A Landau-level droplet of seven spin-polarized fermions at L = 29 with second-level Coulomb repulsion: bounds from smaller clusters

Seven spin-polarized fermions in the plane are restricted to one Landau level, with orbitals of angular momentum 0, 1, 2, … and total angular momentum L = 29, which leaves 21 states. A pair of relative angular momentum m (odd) has the energy V_m = [(2m − 1)!!/(2m)!!] (8m − 3)(8m − 11)/[16(2m − 1)(2m − 3)], which is 1/r in the n = 1 level, scaled. Bound the least interaction energy E.

Bounds are rounded outwards (lower ones down, upper ones up), the certificate's constant down, and the first term of each S(x) up. Gaps come from the printed numbers.

The energy is Σ V_m n_m, where n_m ≥ 0 is the mean number of pairs with that m, so conditions on the n_m bound it from below. The m of the 21 pairs sum to 7/2 times the part of L that isn't in the centre of mass, so Σ m n_m ≤ 7·29/2 = 101.5, a mean m ≤ 29/6. The optimum, on the convex hull of V_m, is n₃ = 1.75 and n₅ = 19.25, with V₃ = 91/256 and V₅ = 1073/4096, so E ≥ 1.75·(91/256) + 19.25·(1073/4096) → 5.66.

The guiding-centre structure factor at wave number √x is a mean square. Averaged over directions, that says S(x) = 3.5 exp(x/2) + Σ n_m L_m(x) ≥ 0, with Laguerre's L_m. With the first term rounded up, that optimum has S(0.7) ≈ 4.97 + 1.75·(−0.422) + 19.25·(−0.573) ≈ −6.8. Imposing it at 19 points up to x = 5 gives 6.36, at n₁ ≈ 5.98, n₅ ≈ 9.19, n₇ ≈ 1.44 and n₉ ≈ 4.39 (rounded afterwards). The rounded certificate is V_m ≥ 0.4439 − 0.0235 m + 0.121 L_m(0.6) + 0.000108 L_m(4) for m = 1, 3, …, 29, so E ≥ 21·0.4439 − 0.0235·101.5 − 0.121·4.73 − 0.000108·25.87 ≥ 6.36.

Clusters give another bound. Let e_k(M) be the least energy of k particles with angular momentum M. Any k of the seven have the same energy per pair as the whole, and a mean internal M ≤ 29(k − 1)/6, so the lower convex hull of e_k over all M ≤ 29 bounds that energy. Only M near the mean are listed, but the hull also takes in the others, bounded by diagonalization or by the hull for k − 1.
k = 3, mean M ≤ 29/3: for M = 5 to 14, e₃ ≥ 1.1699, 1.0775, 1.0704, 0.9849, 0.8801, 0.8801, 0.8495, 0.7437, 0.7437, 0.7316. The hull rests on M = 9 and 12, so E ≥ (21/3)·[(7/9)·0.8801 + (2/9)·0.7437] ≥ 5.94.
k = 4, mean M ≤ 29/2: for M = 10 to 19, e₄ ≥ 2.099, 2.099, 1.9828, 1.8956, 1.8069, 1.8069, 1.7238, 1.6782, 1.5858, 1.5858. The hull rests on M = 14 and 18, so E ≥ (21/6)·[(7/8)·1.8069 + (1/8)·1.5858] ≥ 6.22.
k = 5, mean M ≤ 58/3: for M = 15 to 24, e₅ ≥ 3.3835, 3.3752, 3.297, 3.1712, 3.0861, 2.9936, 2.9936, 2.9096, 2.8179, 2.7761. The hull rests on M = 15 and 20, so E ≥ (21/10)·[(2/15)·3.3835 + (13/15)·2.9936] ≥ 6.39.
k = 6, mean M ≤ 145/6: for M = 20 to 29, e₆ ≥ 5.0606, 4.9099, 4.9099, 4.8024, 4.7036, 4.5983, 4.5244, 4.4158, 4.4158, 4.3222. The hull rests on M = 21 and 27, so E ≥ (21/15)·[(17/36)·4.9099 + (19/36)·4.4158] ≥ 6.50.

From above, the best single configuration, in the orbitals 1, 2, 3, 4, 5, 6, 8, has n₁, n₃, …, n₁₅ ≈ 5.90, 4.35, 4.07, 3.15, 2.02, 1.10, 0.42, 0 and, from all its unrounded n_m, E ≤ 6.71. Diagonalization gives 5.80, 4.08, 4.43, 3.15, 2.02, 1.10, 0.42, 0.01 and E ≤ 6.67, with one unit of L in the centre of mass.
bound | largest matrix | E ≥ | gap/6.67 | time
pairs | 1 | 5.66 | 15% | –
pairs and S(x) | 1 | 6.36 | 4.6% | 5 ms
k = 3 | 16 | 5.94 | 11% | 20 ms
k = 4 | 84 | 6.22 | 6.7% | 30 ms
k = 5 | 141 | 6.39 | 4.2% | 40 ms
k = 6 | 90 | 6.50 | 2.5% | 30 ms

For L = 26 to 31, the best of these methods, rerun at each L, put E in [6.80, 6.95], [6.70, 6.82], [6.60, 6.67], [6.50, 6.67], [6.41, 6.57], [6.31, 6.45]. So it falls strictly on reaching L = 28, where the lowest state can't be a centre-of-mass excitation.